Replacing an exponential by a rational function for an exponential well in four dimensions

(a) A particle in four dimensions has H = −∇² + V with V = r − 150e^(−r) (ħ²/2m = 1). E₀ is its lowest energy with angular momentum ℓ = 3. Enclose E₀ using only rational arithmetic for the lower bound.
(b) As in (a), with V = 2r − 150e^(−r).

Bounds are rounded outwards (lower ones down, upper ones up). Gaps and percentages come from the rounded numbers as printed.

(a) Writing ψ = r³Yf(r), with Y a spherical harmonic, makes f a radial function in 10 dimensions, with ∇²f = f″ + 9f′/r and weight r⁹.

For real W(r), integrating ‖f′ + Wf‖² by parts gives H = A†A + U, with A = d/dr + W and U = V + div W − W², where div W = W′ + 9W/r (it is enough to treat f that vanish near r = 0). As A†A ≥ 0, E₀ ≥ inf U, and a number lies under U if the difference can be written with no negative term. Cutting the series of e^r makes the well deeper, so V may be replaced by a rational function under it.

With V ≥ r − 150/(1 + r) and W = 4,
  div W − W² = −4(4r − 9)/r
  r(r + 1)(U + 55) = r³ + 40r² − 75r + 36 = (r − 1)²(r + 34) + 8(r − 1/2)² ≥ 0
so E₀ ≥ −55.

With V ≥ r − 150/(1 + r + r²/2) and W = (7r + 3)/(r + 1),
  div W − W² = −(49r³ − 21r² − 85r − 27)/(r(r + 1)²)
  r(r + 1)²(r² + 2r + 2)(U + 309/8) = r⁶ − 51r⁵/8 + 169r⁴/2 + 43r³/8 − 509r²/4 + 5r/4 + 54 = (r − 1)²[r²(r − 35/16)² + 17911r²/256 + 637r/4 + 4] + (225/2)(r − 2/3)² ≥ 0
so E₀ ≥ −309/8 > −38.7.

With V ≥ r − 150/(1 + r + r²/2 + r³/6) and W = 11/2,
  div W − W² = −11(11r − 18)/(4r)
  r(r³ + 3r² + 6r + 6)(U + 145/4) = r⁵ + 9r⁴ + 147r³/2 + 381r²/2 − 567r + 297 = (r − 1)²(r³ + 11r² + 189r/2 + 783/64) + (22801/64)(r − 135/151)² ≥ 0
so E₀ ≥ −145/4 > −36.3.

Upper bound. With the true V, f = e^(−ar) has ⟨H⟩ = a² + 5/a − 150(2a/(2a + 1))¹⁰, least near a = 5.17. For a = 5, E₀ ≤ 25 + 1 − 150(10/11)¹⁰ < −31.8.

So −36.3 ≤ E₀ ≤ −31.8, a gap of 17% of the kinetic energy (27.1). Numerically (uncertified) E₀ ≈ −32.45. On the same scale the lower bounds −55.0, −38.7 and −36.3 miss it by 83%, 23% and 14%, and the upper by 2.4%.

(b) With V ≥ 2r − 150/(1 + r) and W = 4,
  div W − W² = −4(4r − 9)/r
  r(r + 1)(U + 160/3) = 2r³ + 118r²/3 − 230r/3 + 36 = (r − 1)²(2r + 58/3) + 24(r − 5/6)² ≥ 0
so E₀ ≥ −160/3 > −53.4.

With V ≥ 2r − 150/(1 + r + r²/2) and W = 2(4r + 1)/(r + 1),
  div W − W² = −2(32r³ − 20r² − 46r − 9)/(r(r + 1)²)
  r(r + 1)²(r² + 2r + 2)(U + 37) = 2r⁶ − 19r⁵ + 74r⁴ + 15r³ − 92r² − 6r + 36 = (r − 3/4)²[2r²(r − 4)² + 135r²/8 + 1557r/16 + 99911/17280] + (89401/4320)(r − 3009/2392)² ≥ 0
so E₀ ≥ −37.

With V ≥ 2r − 150/(1 + r + r²/2 + r³/6) and W = 5,
  div W − W² = −5(5r − 9)/r
  r(r³ + 3r² + 6r + 6)(U + 106/3) = 2r⁵ + 49r⁴/3 + 88r³ + 209r² − 568r + 270 = (r − 5/6)²(2r³ + 2196r²/125 + 576r/5 + 1944/5) + 787r⁴/375 + 311r³/450 ≥ 0
so E₀ ≥ −106/3 > −35.4.

Upper bound. With the true V, f = e^(−ar) has ⟨H⟩ = a² + 10/a − 150(2a/(2a + 1))¹⁰, least near a = 5.22. For a = 5, E₀ ≤ 25 + 2 − 150(10/11)¹⁰ < −30.8.

So −35.4 ≤ E₀ ≤ −30.8, a gap of 17% of the kinetic energy (27.5). Numerically (uncertified) E₀ ≈ −31.51. On the same scale the lower bounds −53.4, −37.0 and −35.4 miss it by 80%, 20% and 14%, and the upper by 2.6%.